Ground-state bootstrap of two coupled Kerr oscillators and one linear mode with two-photon driving

Bosonic modes a, b and c have, with no cut-off on the number of quanta,
  H = a†²a² + a†a − 0.5(a†² + a²) + b†²b² + b†b − 0.5(b†² + b²) + c†c + 0.5(a†b + b†a) + 0.5(b†c + c†b).
Bound its lowest eigenvalue E₀ on both sides.

Bounds, including derived ones, are rounded outwards (lower ones down, upper ones up). Widths and growth factors come from the printed numbers.

Means are taken in a ground state, averaged over (a, b, c) → (−a, −b, −c) and complex conjugation, so they are real. The equations of motion are
  [a, H] = 2a†a² − a† + a + 0.5b
  [b, H] = 2b†b² + 0.5a − b† + b + 0.5c
  [c, H] = 0.5b + c
Stationarity, ⟨[O, H]⟩ = 0, gives
  O = a²: 4⟨a†a³⟩ + 4⟨a²⟩ − 2⟨a†a⟩ + ⟨ab⟩ − 1 = 0
  O = a†b: −2⟨a†b†a²⟩ + 2⟨b†²ab⟩ + 0.5⟨a†a⟩ + 0.5⟨c†a⟩ − 0.5⟨b†b⟩ = 0
  O = ab: 2⟨a†a²b⟩ + 2⟨b†ab²⟩ + 0.5⟨a²⟩ + 2⟨ab⟩ − 2⟨b†a⟩ + 0.5⟨ac⟩ + 0.5⟨b²⟩ = 0
  O = b²: 4⟨b†b³⟩ + ⟨ab⟩ + 4⟨b²⟩ − 2⟨b†b⟩ + ⟨bc⟩ − 1 = 0
  O = c²: ⟨bc⟩ + 2⟨c²⟩ = 0
No operator lowers the ground energy, so ⟨O†[H, O]⟩ ≥ 0:
  O = a: −2⟨a†²a²⟩ + ⟨a²⟩ − ⟨a†a⟩ − 0.5⟨b†a⟩ ≥ 0
  O = a†: 2⟨a†²a²⟩ − ⟨a²⟩ + 5⟨a†a⟩ + 0.5⟨b†a⟩ + 1 ≥ 0
  O = b: −2⟨b†²b²⟩ − 0.5⟨b†a⟩ + ⟨b²⟩ − ⟨b†b⟩ − 0.5⟨c†b⟩ ≥ 0
  O = b†: 2⟨b†²b²⟩ + 0.5⟨b†a⟩ − ⟨b²⟩ + 5⟨b†b⟩ + 0.5⟨c†b⟩ + 1 ≥ 0
  O = a†a: 2⟨a²⟩ − 0.5⟨b†a⟩ ≥ 0
  O = a†b: 2⟨a†²b†a²b⟩ − 2⟨a†b†²ab²⟩ − 0.5⟨a†b†a²⟩ − ⟨b†a²b⟩ + ⟨a†ab²⟩ + 4⟨a†b†ab⟩ − 0.5⟨a†c†ab⟩ + 0.5⟨b†²ab⟩ − 2⟨b†²b²⟩ − 0.5⟨b†a⟩ + ⟨b²⟩ − 0.5⟨c†b⟩ ≥ 0

For a short certificate, H equals −0.333 + Σ v†Gv, where the positive pivots of G's Gaussian elimination show that it is a sum of squares:
  v = (b², a², 1), G = [1, 0, −0.3696; 0, 1, −0.3344; −0.3696, −0.3344, 0.250356], pivots ≈ 1.0, 1.0, 0.0019
    v†Gv = a†²a² + b†²b² − 0.3344(a†² + a²) − 0.3696(b†² + b²) + 0.250356
  v = (c, c†, b, a, b†, a†), G = [0.994376, 0, 0.5135, −0.0105, −0.03801, 0.01454; 0, 0.005624, 0.03801, −0.01454, −0.0135, 0.0105; 0.5135, 0.03801, 0.96409, 0.5231, −0.1304, −0.01322; −0.0105, −0.01454, 0.5231, 0.95889, 0.01322, −0.1656; −0.03801, −0.0135, −0.1304, 0.01322, 0.03591, −0.0231; 0.01454, 0.0105, −0.01322, −0.1656, −0.0231, 0.04111], pivots ≈ 0.99, 0.0056, 0.44, 0.032, 2.2×10⁻⁴, 1.5×10⁻⁴
    v†Gv = −0.1656(a†² + a²) + a†a + 0.5(a†b + b†a) − 0.1304(b†² + b²) + b†b + 0.5(b†c + c†b) + c†c + 0.082644
So E₀ ≥ −0.333.

By themselves, squares O†O with O above weight 2 add nothing, since their leading terms can't cancel. They count in the rows that impose both ⟨O†O⟩ ≥ 0 and ⟨O†[H, O]⟩ ≥ 0. The weights are 1 for a and b and 2 for c. The table has the least and greatest ⟨H⟩ that the constraints allow, for all O up to a weight, from exactly checked semidefinite duals. The width between them is relative to 0.118, the best upper bound's gain over the best coherent state, whose energy is about −0.200.

constraints | free moments | lower | upper | width | seconds
squares only | 31 | −0.3305 | none | — | 0.04
both, weight 2 | 44 | −0.3305 | −0.2543 | 0.65 | 0.1
both, weight 3 | 143 | −0.31876 | −0.3070 | 0.10 | 5
both, weight 4 | 353 | −0.31843575 | −0.3184335 | 1.9×10⁻⁵ | 66

A trial state with 18 oscillator states a mode gives E₀ ≤ −0.31843554. With constraints left out at weight 3, each bound's distance from the opposite end of the best interval, [−0.31843575, −0.31843554], grows by the factor in brackets:

restriction | lower | upper
O above weight 2 only annihilates | −0.3298 (×35) | −0.2638 (×4.8)
O above weight 2 has at most one creation operator | −0.31915 (×2.2) | −0.2750 (×3.8)
no O above weight 2 mixes modes | −0.3198 (×4.2) | −0.2951 (×2.0)
⟨O†[H, O]⟩ ≥ 0 only to weight 2, stationarity kept | −0.31877 (×1.0) | −0.2856 (×2.9)
⟨O†O⟩ only to weight 2 | −0.3296 (×34) | −0.2974 (×1.8)

With ⟨H⟩ at most the trial state's energy, the constraints bound other means, beside uncertified values.

mean of | certified at weight 3 | an optimum with squares only
a†a | [0.1296, 0.1307] | 0.14
b†b | [0.1545, 0.1566] | 0.17
c†c | [0.02485, 0.02546] | 0.029
a†²a² | [0.09969, 0.09997] | 0.11
a†² + a² | [0.62792, 0.62890] | 0.67
a†b + b†a | [−0.2570, −0.2534] | −0.28
a†b† + ab | [−0.4318, −0.4285] | −0.49
a†b†ab | [0.05141, 0.05192] | 0.078

The best coherent state, rounded to a = −0.5, b = 0.6 and c = −0.3, gives E₀ ≤ −0.197. On the Fock states |0, 0, 0⟩, |0, 1, 1⟩, |0, 2, 0⟩, |1, 1, 0⟩, |2, 0, 0⟩,
  H = [0, 0, −0.5√2, 0, −0.5√2; 0, 2, 0.5√2, 0, 0; −0.5√2, 0.5√2, 4, 0.5√2, 0; 0, 0, 0.5√2, 2, 0.5√2; −0.5√2, 0, 0, 0.5√2, 4],
and the vector (1, −0.06, 0.2, −0.12, 0.19) gives E₀ ≤ −0.268. The ratio ⟨a†²a²⟩/⟨a†a⟩² is in [5.83, 5.96], so the quanta are bunched. The variance of i(a† − a) is in [0.6303, 0.6335], below the vacuum's 1. The covariance of a†a and b†b is positive, in [0.03094, 0.03190].